The spectral gap from a supersymmetric partner

(a) On the line let W = x³ − 3/2 and H₋ = −d²/dx² + W² − W′. Its gap Δ is the slowest relaxation rate of the diffusion dX = −2W(X)dt + √2·dB. Bound Δ.
(b) As in (a), with W = 2x³ − 3/2.

Bounds are rounded outwards (lower ones down, upper ones up). Percentages come from the rounded numbers as printed.

(a) With Q = d/dx + W, H₋ = Q†Q annihilates the normalizable exp(−∫W). QQ† has the same spectrum without that zero, so Δ is the lowest level of H = QQ† = −d²/dx² + V, with V = W² + W′. Here V = x⁶ − 3x³ + 3x² + 9/4.

The Bakry–Émery bound Δ ≥ inf 2W′ says nothing, as 2W′ = 6x² gets down to 0.

For real w(x), integrating ‖ψ′ + wψ‖² by parts gives H = A†A + U, with A = d/dx + w and U = V + w′ − w². As A†A ≥ 0, Δ ≥ inf U, and a number lies under U if the difference can be written with no negative term.

With w = ax, U = x⁶ − 3x³ + (3 − a²)x² + a + 9/4, and inf U is largest near a = 0.978. For w = 7x/8,
  w′ = 7/8 and w² = 49x²/64
  U = x⁶ − 3x³ + 143x²/64 + 25/8
  U − 25/8 = x⁶ − 3x³ + 143x²/64 = x²(x − 1)²(x + 1)² + 2x²(x − 3/4)² + 7x²/64 ≥ 0
so Δ ≥ 25/8 = 3.125.

With w = sx³ + kx² + bx + a, U = (1 − s²)x⁶ − 2ksx⁵ − (2bs + k²)x⁴ − (2as + 2bk + 3)x³ + (−2ak − b² + 3s + 3)x² + (2k − 2ab)x − a² + b + 9/4, and inf U is largest near a = −0.381, b = 1.67, k = −0.562 and s = 0.464. For w = 7x³/15 − 17x²/30 + 5x/3 − 11/30,
  w′ = 7x²/5 − 17x/15 + 5/3 and w² = 49x⁶/225 − 119x⁵/225 + 563x⁴/300 − 502x³/225 + 479x²/150 − 11x/9 + 121/900
  U = 176x⁶/225 + 119x⁵/225 − 563x⁴/300 − 173x³/225 + 181x²/150 + 4x/45 + 851/225
  U − 373/100 = (x − 1)²[(176/225)(x² + 471x/352 + 1/16)² + (519/17600)(x + 550/519)² + 833/51900] + x²/75 ≥ 0
so Δ ≥ 373/100 = 3.73.

No orthogonality is needed for an upper bound on the partner. Take ψ = φ = e^(−(x − 1/4)²), so that ψ′/φ = 1/2 − 2x. Averaging over the normalized φ², x is Gaussian with mean 1/4 and variance 1/4, so ⟨x⟩ = 1/4, ⟨x²⟩ = 5/16, ⟨x³⟩ = 13/64 and ⟨x⁶⟩ = 1741/4096. Then
  kinetic = ⟨4x² − 2x + 1/4⟩ = 5/4 − 1/2 + 1/4 = 1
  potential = ⟨x⁶ − 3x³ + 3x² + 9/4⟩ = 1741/4096 − 39/64 + 15/16 + 9/4 = 12301/4096
and Δ ≤ 1 + 12301/4096 = 16397/4096 < 4.004.

So 3.730 ≤ Δ ≤ 4.004, a gap of 6.9% of Δ itself. Numerically (uncertified) Δ ≈ 3.9443. On the same scale the lower bounds 3.125 and 3.730 miss it by 21% and 5.4%, and the upper by 1.5%.

(b) Here V = 4x⁶ − 6x³ + 6x² + 9/4.

The Bakry–Émery bound Δ ≥ inf 2W′ says nothing, as 2W′ = 12x² gets down to 0.

With w = ax, U = 4x⁶ − 6x³ + (6 − a²)x² + a + 9/4, and inf U is largest near a = 1.66. For w = 7x/4,
  w′ = 7/4 and w² = 49x²/16
  U = 4x⁶ − 6x³ + 47x²/16 + 4
  U − 61/16 = 4x⁶ − 6x³ + 47x²/16 + 3/16 = (x − 3/4)²[4x²(x + 3/4)² + (9/2)(x + 1/12)² + 51/224] + (3/448)(x − 5/2)² ≥ 0
so Δ ≥ 61/16 > 3.812.

With w = kx² + bx + a, U = 4x⁶ − k²x⁴ − (2bk + 6)x³ + (−2ak − b² + 6)x² + (2k − 2ab)x − a² + b + 9/4, and inf U is largest near a = −0.402, b = 2.31 and k = −0.508. For w = −x²/2 + 9x/4 − 3/8,
  w′ = 9/4 − x and w² = x⁴/4 − 9x³/4 + 87x²/16 − 27x/16 + 9/64
  U = 4x⁶ − x⁴/4 − 15x³/4 + 9x²/16 + 11x/16 + 279/64
  U − 67/16 = (x + 1/4)²[(x − 3/4)²[4(x + 1/2)² + 9/4] + (x − 5/8)²] + (1/4)(x − 23/64)² + 15/16384 ≥ 0
so Δ ≥ 67/16 > 4.187.

Take ψ = φ = e^(−3(x − 1/6)²/2), so that ψ′/φ = 1/2 − 3x. Averaging over the normalized φ², x is Gaussian with mean 1/6 and variance 1/6, so ⟨x⟩ = 1/6, ⟨x²⟩ = 7/36, ⟨x³⟩ = 19/216 and ⟨x⁶⟩ = 4951/46656. Then
  kinetic = ⟨9x² − 3x + 1/4⟩ = 7/4 − 1/2 + 1/4 = 3/2
  potential = ⟨4x⁶ − 6x³ + 6x² + 9/4⟩ = 4951/11664 − 19/36 + 7/6 + 9/4 = 38647/11664
and Δ ≤ 3/2 + 38647/11664 = 56143/11664 < 4.814.

So 4.187 ≤ Δ ≤ 4.814, a gap of 13% of Δ itself. Numerically (uncertified) Δ ≈ 4.7569. On the same scale the lower bounds 3.812 and 4.187 miss it by 20% and 12%, and the upper by 1.2%.